Beyond T2 with three-electron density matrices: SiF⁺ at 3.1 Å, (10e, 8o)

The bond is stretched from 1.57 to 3.1 Å. H is the Coulomb Hamiltonian of 10 electrons in the 8 natural orbitals of a ¹A₁ CASSCF/cc-pVDZ solution, with 6 inner orbitals (4 a₁, 1 b₁, 1 b₂) kept full. This finite model is defined by its integrals in double precision, and its lower bounds say nothing about the continuum.

Orbitals (C2v labels; main atomic weights; outer means beyond the valence shells):
1 (a₁): mainly s (σ); F 2s 77%, Si 3s 22%
2 (a₁): σ*; Si 3s 78%, F 2s 22%
3 (b₁), 4 (b₂): F 2pπ
5 (a₁): σ; F 2p 55%, Si 3p 45%
6 (a₁): σ*; Si 3p 55%, F 2p 45%
7 (b₁), 8 (b₂): outer F pπ

The determinant Φ with occupations |22222000⟩ lies at −387.7732 hartree. E is H's lowest singlet eigenvalue, in millihartree (mEh) from there, and −E will be called the correlation energy. How much of the gap that the two-electron conditions leave do the four three-electron conditions close, and which of them matter?

Energy bounds are rounded outwards (lower ones down, upper ones up). The gaps and percentages that follow come from the printed numbers.

⟨H⟩ is linear in the one- and two-electron density matrices (the moments), so its minimum under conditions that every state obeys is a lower bound, here certified in interval arithmetic. The minimizing moments are called the optimum. With annihilators a, occupations n = a†a and their total N, ⟨B†B⟩ ≥ 0 for any linear combination B of monomials aa (D), a†a† (Q) or a†a (G). For aaa (T1) or a†aa (T2), the three-electron terms cancel in ⟨B†B + BB†⟩ ≥ 0. The moments are spin-invariant, and obey the sum rules ⟨X(N − 10)⟩ = ⟨XS_z⟩ = 0 for X = 1 or a†a.

Full CI (328 ¹A₁ functions) gives a state Ψ with the leading weights |22222000⟩ 0.692, |22220200⟩ 0.296, |22112011⟩ 0.0031, |22022020⟩ 0.0017, |22202002⟩ 0.0017, |22110211⟩ 0.0016. Ψ proves E ≤ −209.1797 and is numerically exact, so a lower bound's gap to that is its own slack. With two-electron moments alone:
conditions | E ≥ | gap | gap over −E | seconds
DQG | −213.60 | 4.4203 | 2.1% | 0.4
DQG+T1 | −211.51 | 2.3303 | 1.1% | 0.8
DQG+T1+T2 | −209.2765 | 0.0968 | 0.046% | 3.9

T1 and T2 each ask only that a sum of two squares be positive. With three-electron moments as further unknowns, each square can be held positive alone: ⟨B†B⟩ ≥ 0 for B of type aaa (D3) and a†a†a† (Q3), which add up to T1, and a†aa (E3) and a†a†a (F3), which add up to T2. The sum rules, now also with X = a†a†aa, tie the 120 electron triples to the 45 pairs. The unknowns grow from 352 to 4,488, and the new conditions are matrices of these sizes, by spatial symmetry.
operators | a₁ | a₂ | b₁ | b₂
D3, Q3, spin 1/2 | 52 | 32 | 42 | 42
D3, Q3, spin 3/2 | 12 | 16 | 14 | 14
E3, F3, spin 1/2 | 160 | 96 | 128 | 128
E3, F3, spin 3/2 | 64 | 48 | 56 | 56

Each line below adds some of them to DQG+T1+T2. An eigenvalue is the least value of a condition's mean square over B with coefficients of norm 1, and the last column has those below −10⁻⁵ of the conditions left out, at the optimum found. That optimum is uncertified. Its three-electron moments do not enter ⟨H⟩ and need not be unique, so one violated inequality can sometimes be mended at no cost, even where the whole condition cannot.
added | E ≥ | gap over −E | share of the DQG+T1+T2 gap closed | seconds | eigenvalues
D3 and Q3 | −209.2761 | 0.046% | 0.4% | 83 | E3 −0.0012, F3 −0.0011
E3 | −209.2032 | 0.011% | 76% | 85 | Q3 −0.00028, F3 −0.00044
F3 | −209.2014 | 0.010% | 78% | 85 | D3 −0.00007, E3 −0.00011
E3 and F3 | −209.1840 | 0.0021% | 96% | 88 | –
all four | −209.1839 | 0.0020% | 96% | 102 | –

With D3 and Q3, the optimum violates E3, for example on orbitals 3 [F 2pπ], 5 [σ], 6 [σ*] and 8 [outer F pπ]. Take B₁ = a†₆↑a₅↑a₃↑, B₂ = a†₅↓a₆↓a₃↑ and B₃ = a†₃↓a₈↓a₈↑.
rounded mean of | Ψ | optimum
B₁†B₁ = n₃↑n₅↑(1−n₆↑) = n₃↑n₅↑ − n₃↑n₅↑n₆↑ | 0.69551 | 0.69560
B₂†B₂ = n₃↑(1−n₅↓)n₆↓ | 0.29808 | 0.29782
B₃†B₃ = (1−n₃↓)n₈↑n₈↓ | 0.00007 | 0.00009
B₁†B₂ = n₃↑a†₅↑a†₅↓a₆↓a₆↑ | −0.45484 | −0.45460
B₁†B₃ = a†₃↑a†₅↑a₆↑a†₃↓a₈↓a₈↑ = a†₃↑a†₃↓a†₅↑a₈↓a₈↑a₆↑ | 0.00010 | 0.00034
B₂†B₃ = a†₃↑a†₆↓a₅↓a†₃↓a₈↓a₈↑ = a†₃↑a†₃↓a†₆↓a₈↓a₈↑a₅↓ | −0.00006 | 0.00043
For B = 2B₁ + 3B₂ − 5B₃, the last column gives ⟨B†B⟩ = 4×0.69560 + 9×0.29782 + 25×0.00009 − 12×0.45460 − 20×0.00034 − 30×0.00043 = −0.00987, against 0.00823 in Ψ. T2 lets this pass, because the optimum's ⟨BB†⟩ is about 25, which makes up for it. Imposing this 3×3 block alone gains next to nothing.

With E3, the optimum violates F3, for example on orbitals 2 [σ*], 3 [F 2pπ], 5 [σ], 6 [σ*] and 7 [outer F pπ]. Take B₁ = a†₆↑a†₆↓a₃↓, B₂ = a†₅↑a†₅↓a₃↓ and B₃ = a†₂↑a†₂↓a₇↓.
rounded mean of | Ψ | optimum
B₁†B₁ = n₃↓(1−n₆↑)(1−n₆↓) = n₃↓ − n₃↓n₆↑ − n₃↓n₆↓ + n₃↓n₆↑n₆↓ | 0.69510 | 0.69505
B₂†B₂ = n₃↓(1−n₅↑)(1−n₅↓) | 0.29766 | 0.29754
B₃†B₃ = (1−n₂↑)(1−n₂↓)n₇↓ | 0.00001 | 0.00001
B₁†B₂ = n₃↓a†₅↑a†₅↓a₆↓a₆↑ | −0.45484 | −0.45473
B₁†B₃ = a†₃↓a₆↓a₆↑a†₂↑a†₂↓a₇↓ = a†₂↑a†₂↓a†₃↓a₇↓a₆↓a₆↑ | −0.00095 | −0.00097
B₂†B₃ = a†₃↓a₅↓a₅↑a†₂↑a†₂↓a₇↓ = a†₂↑a†₂↓a†₃↓a₇↓a₅↓a₅↑ | 0.00063 | 0.00087
For B = 2B₁ + 3B₂ − 4B₃, the last column gives ⟨B†B⟩ = 4×0.69505 + 9×0.29754 + 16×0.00001 − 12×0.45473 + 16×0.00097 − 24×0.00087 = −0.00390, against 0.00150 in Ψ. T2 lets this pass, because the optimum's ⟨BB†⟩ is about 16, which makes up for it. Imposing this 3×3 block alone gains next to nothing.

With F3, the optimum violates E3, for example on orbitals 4 [F 2pπ], 5 [σ], 6 [σ*] and 7, 8 [outer F pπ]. Take B₁ = a†₈↓a₇↑a₄↑, B₂ = a†₈↓a₈↑a₇↑, B₃ = a†₇↓a₆↑a₅↑ and B₄ = a†₄↓a₈↑a₇↑.
rounded mean of | Ψ | optimum
B₁†B₁ = n₄↑n₇↑(1−n₈↓) = n₄↑n₇↑ − n₄↑n₇↑n₈↓ | 0.003056 | 0.003038
B₂†B₂ = n₇↑n₈↑(1−n₈↓) | 0.000929 | 0.000936
B₃†B₃ = n₅↑n₆↑(1−n₇↓) | 0.000578 | 0.000648
B₄†B₄ = (1−n₄↓)n₇↑n₈↑ | 0.000041 | 0.000055
B₁†B₂ = −n₇↑(1−n₈↓)a†₄↑a₈↑ | 0.000163 | 0.000167
B₁†B₃ = a†₄↑a†₇↑a₈↓a†₇↓a₆↑a₅↑ = −a†₄↑a†₇↑a†₇↓a₈↓a₆↑a₅↑ | 0.000010 | 0.000005
B₁†B₄ = n₇↑a†₄↑a†₄↓a₈↓a₈↑ | −0.000314 | −0.000368
B₂†B₃ = a†₇↑a†₈↑a₈↓a†₇↓a₆↑a₅↑ = a†₇↑a†₇↓a†₈↑a₈↓a₆↑a₅↑ | −0.000001 | 0.000002
B₂†B₄ = −n₇↑n₈↑a†₄↓a₈↓ | 0.000069 | 0.000068
B₃†B₄ = a†₅↑a†₆↑a₇↓a†₄↓a₈↑a₇↑ = a†₄↓a†₅↑a†₆↑a₈↑a₇↓a₇↑ | 0.000003 | 0.000086
For B = B₁ − B₂ − B₃ + 7B₄, the last column gives ⟨B†B⟩ = 0.003038 + 0.000936 + 0.000648 + 49×0.000055 − 2×0.000167 − 2×0.000005 − 14×0.000368 + 2×0.000002 − 14×0.000068 − 14×0.000086 = −0.000331, against 0.000820 in Ψ. T2 lets this pass, because the optimum's ⟨BB†⟩ is about 48, which makes up for it. Imposing this 4×4 block alone gains next to nothing.

The optima can be compared with Ψ. In this selection, n with no arrow counts both spins.
rounded mean of | Ψ | all four | DQG+T1+T2 | DQG
n₁ | 2.000 | 2.000 | 2.000 | 1.999
n₂ | 1.999 | 1.999 | 1.999 | 1.999
n₃, n₄ | 1.989 | 1.989 | 1.989 | 1.978
n₅ | 1.400 | 1.400 | 1.400 | 1.413
n₆ | 0.601 | 0.601 | 0.601 | 0.608
n₇, n₈ | 0.011 | 0.011 | 0.011 | 0.012
a†₆↑a†₆↓a₅↓a₅↑ | −0.457 | −0.457 | −0.457 | −0.446
a†₇↑a†₇↓a₃↓a₃↑ | −0.051 | −0.051 | −0.051 | −0.055
a†₆↑a†₆↓a₂↓a₂↑ | −0.016 | −0.016 | −0.016 | −0.020

So −209.1839 ≤ E ≤ −209.1797. The three-electron conditions divide the gap by about 0.0968/0.0042 = 23, for 26 times the run time.